Anticommutation bounds for the Kitaev–Γ model on a pair of 4-rings joined by one bond

With Pauli matrices X, Y, Z on 8 sites, H is the sum of
4XᵢXⱼ + YᵢZⱼ + ZᵢYⱼ on i–j = 1–4, 5–6, 7–8
4YᵢYⱼ + XᵢZⱼ + ZᵢXⱼ on i–j = 1–2, 3–4, 5–8
4ZᵢZⱼ + XᵢYⱼ + YᵢXⱼ on i–j = 1–5, 2–3, 6–7
Bound its lowest eigenvalue E₀.

Bounds, including those on the stars' eigenvalues, are rounded outwards (lower ones down, upper ones up). Percentages come from the printed bounds.

The 27 terms alone give E₀ ≥ −9×4 − 18×1 = −54. If strings P anticommute in pairs, (Σ cP)² = Σ c². Split H into such groups, and add up their minima:
  4X₁X₄ + 4Y₁Y₂ + 4Z₁Z₅ ≥ −√48
  Y₁Z₄ + Z₁X₂ + X₁Y₅ ≥ −√3
  Z₁Y₄ + X₁Z₂ ≥ −√2
  4X₅X₆ + 4Z₆Z₇ ≥ −√32
  Y₅Z₆ + Z₅X₈ + Y₁X₅ ≥ −√3
  Z₅Y₆ + X₅Z₈ ≥ −√2
  4X₇X₈ + 4Y₅Y₈ ≥ −√32
  Y₇Z₈ + Y₆X₇ ≥ −√2
  Z₇Y₈ + X₆Y₇ ≥ −√2
  4Y₃Y₄ + 4Z₂Z₃ ≥ −√32
  X₃Z₄ + X₂Y₃ ≥ −√2
  Z₃X₄ + Y₂X₃ ≥ −√2
So E₀ ≥ −√48 − 2×√3 − 6×√2 − 3×√32 ≥ −35.849.

Halving some terms between two groups does better:
  4X₁X₄ + 4Y₁Y₂ + 2Z₁Z₅ ≥ −6
  Y₁Z₄ + Z₁X₂ + 0.5X₁Y₅ ≥ −1.5
  Z₁Y₄ + X₁Z₂ + 0.5Y₁X₅ ≥ −1.5
  4X₅X₆ + 4Y₅Y₈ + 2Z₁Z₅ ≥ −6
  Y₅Z₆ + Z₅X₈ + 0.5Y₁X₅ ≥ −1.5
  Z₅Y₆ + X₅Z₈ + 0.5X₁Y₅ ≥ −1.5
  4X₇X₈ + 4Z₆Z₇ ≥ −√32
  Y₇Z₈ + Y₆X₇ ≥ −√2
  Z₇Y₈ + X₆Y₇ ≥ −√2
  4Y₃Y₄ + 4Z₂Z₃ ≥ −√32
  X₃Z₄ + X₂Y₃ ≥ −√2
  Z₃X₄ + Y₂X₃ ≥ −√2
So E₀ ≥ −2×6 − 4×1.5 − 2×√32 − 4×√2 ≥ −34.971.

Or split H into stars, each with half of each of one site's bonds. Their lowest eigenvalues are at least −3.916 for {1,5} and −3.071 for {2,3,4,6,7,8}, so E₀ ≥ −26.258.

From above, take a stabilizer state with X₁X₄ = Y₅Z₆ = Z₇Y₈ = X₁Z₂ = Z₃X₄ = Y₅Y₈ = X₁Y₅ = −1. Then Z₂Z₃ = X₁X₄·X₁Z₂·Z₃X₄ = −1 and Z₆Z₇ = Y₅Z₆·Z₇Y₈·Y₅Y₈ = −1. The other 18 terms average 0, as each anticommutes with one of these (Y₁Z₄ with X₁Z₂, Z₁Y₄ with X₁Z₂, X₅X₆ with Y₅Y₈, Z₅Y₆ with Y₅Y₈, X₇X₈ with Y₅Y₈, Y₇Z₈ with Y₅Y₈, Y₁Y₂ with X₁X₄, Z₁X₂ with X₁X₄, …). So E₀ ≤ −4×4 − 5×1 = −21.

Diagonalization certifies −24.74588 ≤ E₀ ≤ −24.74587. Relative to that upper bound, the groups are 41% off, the stars 6.1% and the stabilizer state 15%. A moment bound minimizes ⟨H⟩ requiring only ⟨O†O⟩ ≥ 0, for O in the span of 1 and:
  the 24 single Paulis (84 moments after symmetry): no gain over −54
  the 27 terms, knowing only which anticommute (Lovász): E₀ ≥ −34.971, 41% off
  the terms, with their true products (261 moments): E₀ ≥ −25.588, 3.4% off
  + all strings on a site or bond (546 moments, 0.2 s): E₀ ≥ −25.023, 1.1% off
  + products of touching terms (1878 moments, 3 s): E₀ ≥ −24.74593, <0.001% off
  + products of any two terms (3951 moments, 34 s): E₀ ≥ −24.74588, <0.001% off

Uncertified means of each type of term:
term | Lovász | last relaxation | a ground state
XX | −0.680 | −0.639 | −0.639
YZ | −0.680 | −0.120 | −0.120
ZY | −0.680 | −0.147 | −0.147
YY | −0.680 | −0.639 | −0.639
XZ | −0.680 | −0.120 | −0.120
ZX | −0.680 | −0.147 | −0.147
ZZ | −0.582 | −0.628 | −0.628
XY | −0.582 | −0.081 | −0.081
YX | −0.582 | −0.012 | −0.012